Free energy of a spin-1 Heisenberg cluster of six sites

Quantum spins a, b, c, d, e, f of size 1 have H = ΣJ S·S′ = a·c + b·c + b·d + c·f + d·e + d·f − (b·e + c·d + e·f). With ħ and Boltzmann's constant 1, bound F = −T ln Z at T = 1.

Bounds are rounded outwards (lower ones down, upper ones up), and the gaps between them come from the printed numbers.

There are 3⁶ = 729 states. With X = S(S + 1) = 2, the means mₙ of Hⁿ over them are m₁ = 0, m₂ = ΣJ²XX′/3 = (6×2² + 3×2²)/3 = 12 and, with four triangles, bcd, bde, cdf and def, m₃ = (2/3)ΣΠ(JX) − ΣJ³XX′/6 = (2/3)(−4×8) − 12/6 = −70/3. Exact integer traces give the next ones as 4040/9, −20450/9, 760144/27, −5775182/27.

Adding angular momenta, c·(a + b + f) ≥ −4, d·(b + e + f) ≥ −4, −e·(b + f) ≥ −2 and −c·d ≥ −1, so H ≥ −11. Likewise c·(a + b + f) ≤ 3, d·(b + e + f) ≤ 3, −e·(b + f) ≤ 3 and −c·d ≤ 2, so H ≤ 11.

Z/729 is the mean over the spectrum of φ(x) = exp(−x), whose derivatives alternate in sign. A Gauss, Radau or Lobatto rule replaces the spectrum by a few weighted nodes with the same first K moments. It fixes none, one or both of those two ends as nodes, and the others are the roots of an orthogonal polynomial. By Hermite's remainder it overestimates Z if it has a node at −11, and otherwise underestimates it.
K = 2: Radau gives (12/133) φ(−11) + (121/133) φ(12/11) ≈ 5402 + 0.3, so F ≥ −15.187.
   Radau gives (121/133) φ(−12/11) + (12/133) φ(11) ≈ 2.7084 + 2×10⁻⁶, so F ≤ −7.588.
K = 3: Lobatto gives 0.058185 φ(−11) + 0.9012 φ(70/327) + 0.04065 φ(11) ≈ 3484 + 1 + 7×10⁻⁷, so F ≥ −14.748.
   Gauss, from the roots of 18x² + 35x − 216, gives 0.3649 φ(−4.570) + 0.6351 φ(2.626) ≈ 35.23 + 0.05, so F ≤ −10.154.
K = 4: Radau, from the roots of 4731x² − 3647x − 42758, gives 0.024594 φ(−11) + 0.5051 φ(−2.645) + 0.4703 φ(3.416) ≈ 1473 + 7 + 0.02, so F ≥ −13.892.
   Radau, from the roots of 7041x² + 26537x − 70478, gives 0.260445 φ(−5.56697) + 0.7265 φ(1.798) + 0.01306 φ(11) ≈ 68.143 + 0.120 + 2×10⁻⁷, so F ≤ −10.815.
K = 5: Lobatto, from the roots of 1101546x² + 845205x − 10318298, gives 0.01898 φ(−11) + 0.4032 φ(−3.468) + 0.5722 φ(2.701) + 0.005616 φ(11) ≈ 1136 + 13 + 0.04 + 9×10⁻⁸, so F ≥ −13.639.
   Gauss, from the roots of x³ + 4.31331x² − 29.0204x − 28.4263, gives 0.103724 φ(−7.62890) + 0.5846 φ(−0.8867) + 0.3117 φ(4.202) ≈ 213.34 + 1.42 + 0.005, so F ≤ −11.961.
K = 6: Radau, from the roots of x³ + 0.41233x² − 26.013x + 6.8300, gives 0.011694 φ(−11) + 0.1927 φ(−5.432) + 0.5808 φ(0.2644) + 0.2148 φ(4.756) ≈ 700.2 + 44.1 + 0.4 + 0.002, so F ≥ −13.205.
   Radau, from the roots of x³ + 6.31233x² − 21.4863x − 48.4358, gives 0.076440 φ(−8.2107) + 0.5127 φ(−1.658) + 0.4087 φ(3.557) + 0.002198 φ(11) ≈ 281.3 + 2.7 + 0.01 + 4×10⁻⁸, so F ≤ −12.240.

Twenty traces took 0.3 s. Gaps are relative to −T ln 729 − F, which is 6.25 at the last row's midpoint, and some odd K are skipped.
K | F ≥ | F ≤ | gap
6 | −13.205 | −12.240 | 15%
7 | −13.089 | −12.629 | 7.4%
8 | −12.924 | −12.708 | 3.5%
9 | −12.892 | −12.805 | 1.4%
10 | −12.855 | −12.820 | 0.56%
12 | −12.8428 | −12.8389 | 0.062%
14 | −12.84121 | −12.84091 | 0.0048%
16 | −12.841067 | −12.841049 | 0.00029%
17 | −12.8410620 | −12.8410575 | 7.2×10⁻⁵%
For the lower bound at K = 6, the bond-by-bond floor −15 gives −14.914, and the floor −10.75 from a certified diagonalization gives −13.120.

The susceptibility has χT = tr M²e^(−H/T)/Z, with M = ΣSᶻ. The same rules bound that trace, on the spectrum weighted by M², and it is divided by the opposite bound on Z. The mean of M² over all states is ΣX/3 = 4, that of M²H is (2/9)ΣJXX′ = 8/3, and higher powers of H give 364/9, −152/27, 97820/81, −93928/27. With K = 12:
T | F ≥ | F ≤ | χT ≥ | χT ≤
4 | −28.096 | −28.095 | 3.157 | 3.158
2 | −16.810 | −16.809 | 2.400 | 2.401
1 | −12.843 | −12.838 | 1.92 | 1.95
1/2 | −11.65 | −11.56 | 1.57 | 2.28
1/4 | −11.29 | −11.02 | 0.62 | 5.75